Two-sided bounds on the three lowest ¹S levels of Al¹¹⁺

Two electrons move in continuous space around a fixed nucleus of charge 13. In atomic units,
H = p₁²/2 + p₂²/2 − 13/r₁ − 13/r₂ + 1/r₁₂.
The ¹S sector has L = 0, even parity and symmetry in the positions of 1 and 2. Its continuum starts at E∞ = −84.5, the 1s energy of Al¹²⁺. Enclose its lowest levels E₁ ≤ E₂ ≤ E₃, relative to the binding energies Bₖ = E∞ − Eₖ.

Bounds and the final ranges are rounded outwards (lower ends down, upper ends up). Gaps, shortfalls and percentages in the text come from the printed numbers, unless stated otherwise.

Dropping the repulsion. Removing the positive term 1/r₁₂ lowers every level and leaves the hydrogenic energies −84.5/n₁² − 84.5/n₂², of which those with both particles above 1s lie in the continuum. So E₁ ≥ −169.00 (1s²), E₂ ≥ −105.63 (1s2s), E₃ ≥ −93.89 (1s3s) and E₄ ≥ −89.79 (1s4s). These products are symmetrized. The radial functions begin 1s ∝ exp(−13r), 2s ∝ (1 − 6.5r) exp(−6.5r), 3s ∝ (1 − (26/3)r + 12.5r²) exp(−(13/3)r) and 4s ∝ (1 − 9.75r + 21.1r² − 11.4r³) exp(−3.25r).

Bazley's projection. Part of the repulsion can be put back: summed over the lowest j of these states, Cauchy–Schwarz gives 1/r₁₂ ≥ Σ |m⟩(D⁻¹)ₘₙ⟨n| with Dₘₙ = ⟨m|r₁₂|n⟩. For 1s², 1s2s, 1s3s and 1s4s,
D ≈ [0.168, −0.0490, −0.0206, −0.0123; −0.0490, 0.475, −0.140, −0.0591; −0.0206, −0.140, 1.05, −0.290; −0.0123, −0.0591, −0.290, 1.85],
D⁻¹ ≈ [6.20, 0.725, 0.247, 0.103; 0.725, 2.30, 0.358, 0.135; 0.247, 0.358, 1.05, 0.178; 0.103, 0.135, 0.178, 0.573],
whose diagonal keeps 76%, 76%, 77% and 73% of their mean repulsions 8.13, 3.01, 1.37 and 0.780. Adding such a matrix, unrounded, to the j energies and diagonalizing gives the bounds below, for some of the j tried. States left out keep their energies, and are named in brackets where they set a bound.
j | up to | E₁ ≥ | E₂ ≥ | E₃ ≥ | E₄ ≥
1 | 1s² | −163.06 | −105.63 (1s2s) | −93.89 (1s3s) | −89.79 (1s4s)
2 | 1s2s | −162.88 | −103.45 | −93.89 (1s3s) | −89.79 (1s4s)
3 | 1s3s | −162.84 | −103.36 | −92.88 | −89.79 (1s4s)
4 | 1s4s | −162.82 | −103.33 | −92.83 | −89.20
5 | 1s5s | −162.81 | −103.32 | −92.81 | −89.17
13 | 1s13s | −162.80 | −103.30 | −92.79 | −89.15

Temple and Lehmann. Take the bound on E₄ as ρ = −89.15. No level lies between E₃ and ρ, so (H − E₃)(H + 89.15) ≥ 0. Any ψ with ⟨H⟩ < −89.15 and variance σ² then gives E₃ ≥ ⟨H⟩ − σ²/(−89.15 − ⟨H⟩). Temple's bound uses the third Rayleigh–Ritz function, and Lehmann's the function that maximizes the right-hand side, among
ψ = P(Ω) exp(−13r₁ − 5.2r₂) + P(Ω − 2) exp(−15r₁ − 15r₂) + (1 ↔ 2),
where each P(n) is any polynomial of degree n in r₁, r₂, r₁₂ (absent for n < 0). For φ = exp(−13r₁ − 5.2r₂), with θᵢ the angle at particle i,
Hφ/φ ≈ −98.02 − 7.8/r₂ + 1/r₁₂,
[H, r₁₂]φ/φ ≈ −2/r₁₂ + 13 cos θ₁ + 5.2 cos θ₂,
so a factor 1 + 0.5r₁₂ cancels φ's pole at r₁₂ = 0. The table gives the Ritz upper bound, that function's variance, the two lower bounds, and the gap from Lehmann to Ritz.
Ω | terms | Ritz | σ² | Temple | Lehmann | gap/B₃ | seconds
1 | 4 | −14.2 | 13400 | – | – | – | 0.01
2 | 11 | −91.55 | 154 | −156 | −103 | 1.4 | 0.01
3 | 23 | −92.52 | 9.64 | −95.4 | −92.67 | 0.019 | 0.03
4 | 42 | −92.5682 | 0.588 | −92.75 | −92.5756 | 9.2e-4 | 0.07
5 | 69 | −92.56974 | 0.0213 | −92.5760 | −92.57059 | 1.1e-4 | 0.2
7 | 154 | −92.569784 | 5.88e-4 | −92.56996 | −92.569861 | 9.5e-6 | 1
9 | 290 | −92.5697847 | 1.29e-4 | −92.569823 | −92.569801 | 2.0e-6 | 5
Up to Ω = 1 the Ritz value exceeds −89.15, so no lower bound is given. At Ω = 3, by the unrounded values, Lehmann gives up about 0.050 in ⟨H⟩ to cut σ² from 9.64 to 0.631. Interval arithmetic certifies −92.569801 ≤ E₃ ≤ −92.5697847, and the upper bound gives the scale B₃ ≈ 8.070.

A certificate of 10 terms:
ψ = (1 − 7.33r₂ + 5.21r₂² − 0.487r₂r₁₂ + 0.717r₂²r₁₂ + 13.3r₂⁴) exp(−13r₁ − 5.2r₂) + (−0.363r₂ + 0.525r₁₂ − 0.471r₁r₂ − 0.711r₁₂²) exp(−15r₁ − 15r₂) + (1 ↔ 2)
has ⟨H⟩ ≈ −92.5513 and σ² ≈ 0.242. Subtracting 0.242/3.4013 gives E₃ ≥ −92.623, which is 0.0066 B₃ short of the upper bound. Refitting without each term in turn, with unrounded coefficients, multiplies the shortfall by 75, 50, 8.2, 1.6, 1.4, 140, 1.3, 7.5, 1.0, 1.3.

Lehmann's bound on E₃ at Ω = 5, with other proved values of ρ, each rounded down, and its shortfall from the upper bound −92.5697847:
level that ρ bounds, and how | ρ | E₃ ≥ | shortfall/B₃
E₄, no repulsion | −89.79 | −92.57084 | 1.3e-4
E₄, as above | −89.15 | −92.57059 | 1.0e-4
Lehmann's method can also skip a level. Bazley gives E₅ ≥ −87.47, and if (H − E)(H + 87.47) is negative on a two-dimensional space, then two levels lie in between, so E₃ > E. At Ω = 5 that gives E₃ ≥ −92.57035, and cuts the shortfall from 1.0e-4 to 7.0e-5 B₃.

Level 2. The lower bound on E₃, rounded down, now serves as ρ = −92.6, with
ψ = P(Ω) exp(−13r₁ − 7.8r₂) + P(Ω − 2) exp(−25r₁ − 25r₂) + (1 ↔ 2). Its first term has Hφ/φ ≈ −114.92 − 5.2/r₂ + 1/r₁₂.
Ω | terms | Ritz | σ² | Temple | Lehmann | gap/B₂ | seconds
1 | 4 | −100.8 | 177 | −123 | −118 | 0.94 | 0.01
2 | 11 | −102.65 | 21.8 | −104.9 | −102.92 | 0.015 | 0.02
3 | 23 | −102.722 | 1.34 | −102.86 | −102.743 | 0.0012 | 0.05
4 | 42 | −102.7250 | 0.0609 | −102.7311 | −102.7279 | 1.6e-4 | 0.1
5 | 69 | −102.72507 | 0.00822 | −102.72589 | −102.72547 | 2.2e-5 | 0.3
7 | 154 | −102.725080 | 2.15e-4 | −102.725102 | −102.725091 | 6.0e-7 | 1
9 | 290 | −102.72508005 | 2.72e-5 | −102.7250828 | −102.7250813 | 6.9e-8 | 6
At Ω = 2, by the unrounded values, Lehmann gives up about 0.083 in ⟨H⟩ to cut σ² from 21.8 to 3.43. So −102.7250813 ≤ E₂ ≤ −102.72508005, and the upper bound gives the scale B₂ ≈ 18.23.

A certificate of 9 terms:
ψ = (1 − 5r₂ + 0.5r₁₂ − 7.3r₂² − 3.4r₂r₁₂ + 1.7r₂r₁₂² − 22r₂⁴) exp(−13r₁ − 7.8r₂) + (9.9r₂² − 3.8r₁₂²) exp(−25r₁ − 25r₂) + (1 ↔ 2)
has ⟨H⟩ ≈ −102.7037 and σ² ≈ 0.813. Subtracting 0.813/10.1037 gives E₂ ≥ −102.785, which is 0.0033 B₂ short of the upper bound. Refitted without each term in turn, the shortfall grows by factors of 120, 78, 6.5, 11, 4.1, 1.7, 7.1, 1.6, 1.5.

Where the slack in E₂ is. By quadrature, each range of the larger distance holds these shares of the Ritz function's probability and variance:
max(r₁, r₂) | probability at Ω = 5 | σ² at Ω = 2 | σ² at Ω = 5
below 0.04 | 0.1% | 23.4% | 15.4%
0.04 to 0.1 | 3.6% | 31.6% | 15.8%
0.1 to 0.5 | 51.4% | 34.5% | 63.1%
0.5 to 1 | 43.4% | 9.8% | 4.8%
above 1 | 1.5% | 0.7% | 0.9%

Level 1. The lower bound on E₂, rounded down, now serves as ρ = −102.8, with
ψ = P(Ω) exp(−13r₁ − 21r₂) + P(Ω − 2) exp(−36r₁ − 36r₂) + (1 ↔ 2). Its first term has Hφ/φ ≈ −305 + 8/r₂ + 1/r₁₂.
Ω | terms | Ritz | σ² | Temple | Lehmann | gap/B₁ | seconds
0 | 1 | −141.39 | 16100 | −559 | −559 | 5.5 | 0.01
1 | 4 | −159.61 | 1480 | −186 | −165.9 | 0.082 | 0.01
2 | 11 | −160.97 | 95.7 | −162.7 | −161.24 | 0.0035 | 0.02
3 | 23 | −161.029 | 5.58 | −161.125 | −161.045 | 2.1e-4 | 0.05
5 | 69 | −161.032000 | 0.00909 | −161.03216 | −161.032046 | 6.0e-7 | 0.4
7 | 154 | −161.03200301 | 9.19e-5 | −161.0320046 | −161.03200381 | 1.0e-8 | 1
At Ω = 2, by the unrounded values, Lehmann gives up about 0.17 in ⟨H⟩ to cut σ² from 95.7 to 24.7. So −161.03200381 ≤ E₁ ≤ −161.03200301, and the upper bound gives the scale B₁ ≈ 76.53.

A certificate of 8 terms:
ψ = (1 + 7.9r₂ + 0.34r₁ + 0.39r₁₂ + 28r₂² + 5r₂r₁₂ − 0.97r₁₂² + 160r₂³) exp(−13r₁ − 21r₂) + (1 ↔ 2)
has ⟨H⟩ ≈ −160.9332 and σ² ≈ 8.23. Subtracting 8.23/58.1332 gives E₁ ≥ −161.075, which is 5.6e-4 B₁ short of the upper bound. Refitted without each term in turn, the shortfall grows by factors of 830, 170, 1.4, 2.7, 11, 2.5, 1.6, 6.4.

Uncertified moments of three trial functions for E₁, where a cusp is the mean logarithmic slope of ψ at contact:
function | Ritz, Ω = 2 | Lehmann, Ω = 2 | Ritz, Ω = 7
⟨r₁⟩ = ⟨r₂⟩ | 0.1181 | 0.1142 | 0.1188
⟨r₁₂⟩ | 0.1736 | 0.1677 | 0.1746
⟨1/r₁₂⟩ | 7.836 | 8.071 | 7.812
cusp in r₁ (Kato's value: −13) | −13.46 | −13.10 | −13.00
cusp in r₁₂ (Kato's value: 0.5) | 0.376 | 0.453 | 0.499

Larger spaces. Extra terms can go into a higher degree, or into tighter exponentials. With each ρ unchanged:
level | added to ψ | Ω | terms | Ritz | Lehmann | gap/Bₖ | seconds
E₁ | none | 11 | 489 | −161.032003026 | −161.032003049 | 3.0e-10 | 30
E₁ | P(Ω − 3) exp(−110r₁ − 110r₂) | 10 | 451 | −161.03200302605 | −161.03200302671 | 8.6e-12 | 20
E₁ | P(Ω − 3) exp(−110r₁ − 110r₂) + P(Ω − 4) exp(−320r₁ − 320r₂) | 12 | 836 | −161.0320030260579 | −161.0320030260653 | 9.7e-14 | 100
E₂ | none | 11 | 489 | −102.72508005 | −102.72508037 | 1.8e-8 | 20
E₂ | P(Ω − 3) exp(−75r₁ − 75r₂) | 10 | 451 | −102.725080052 | −102.725080063 | 6.0e-10 | 20
E₂ | P(Ω − 3) exp(−75r₁ − 75r₂) + P(Ω − 4) exp(−220r₁ − 220r₂) | 12 | 836 | −102.72508005206 | −102.72508005220 | 7.7e-12 | 70
E₃ | none | 11 | 489 | −92.5697847 | −92.5697897 | 6.2e-7 | 10
E₃ | P(Ω − 3) exp(−45r₁ − 45r₂) | 10 | 451 | −92.569784725 | −92.569784786 | 7.6e-9 | 10
E₃ | P(Ω − 3) exp(−45r₁ − 45r₂) + P(Ω − 4) exp(−140r₁ − 140r₂) | 12 | 836 | −92.56978472588 | −92.56978472629 | 5.1e-11 | 60
Each level's first gap divided by its second is 35 for E₁, 30 for E₂ and 82 for E₃. The best bounds are −161.0320030260653 ≤ E₁ ≤ −161.0320030260579, −102.72508005220 ≤ E₂ ≤ −102.72508005206 and −92.56978472629 ≤ E₃ ≤ −92.56978472588.

Bazley's slack. At j = 13, with an eigenvector of about 1.00 1s² − 0.013 1s2s − 0.0039 1s3s − 0.0019 1s4s + …, the bound E₁ ≥ −162.80 falls short of the best upper bound by 0.023 B₁. By the unrounded bounds, adding the single state 2s² recovers 0.13% of the shortfall, 2p² 0.46%, 2s3s 0.029%, 2p3p 0.15%, 3s² 0.0022% and 3p² 0.016%. These gains needn't add, and these states together recover 1.2%.

What follows. Far out, the outer electron feels −12/r, so B = 72/ν² defines an effective quantum number ν. One unit of energy is about 27.211 eV, and the approximate values come from the lower ends. The last 3 columns show how far each lower bound falls short of the best upper one, divided by that level's scale.
k | Bₖ | ≈ Bₖ in eV | ν | no repulsion | Bazley | Lehmann
1 | 76.5320030260579 to 76.5320030260653 | 2080 | 0.969 to 0.970 | 0.10 | 0.023 | 9.7e-14
2 | 18.22508005206 to 18.22508005220 | 496 | 1.987 to 1.988 | 0.16 | 0.032 | 7.7e-12
3 | 8.06978472588 to 8.06978472629 | 220 | 2.987 to 2.988 | 0.16 | 0.027 | 5.1e-11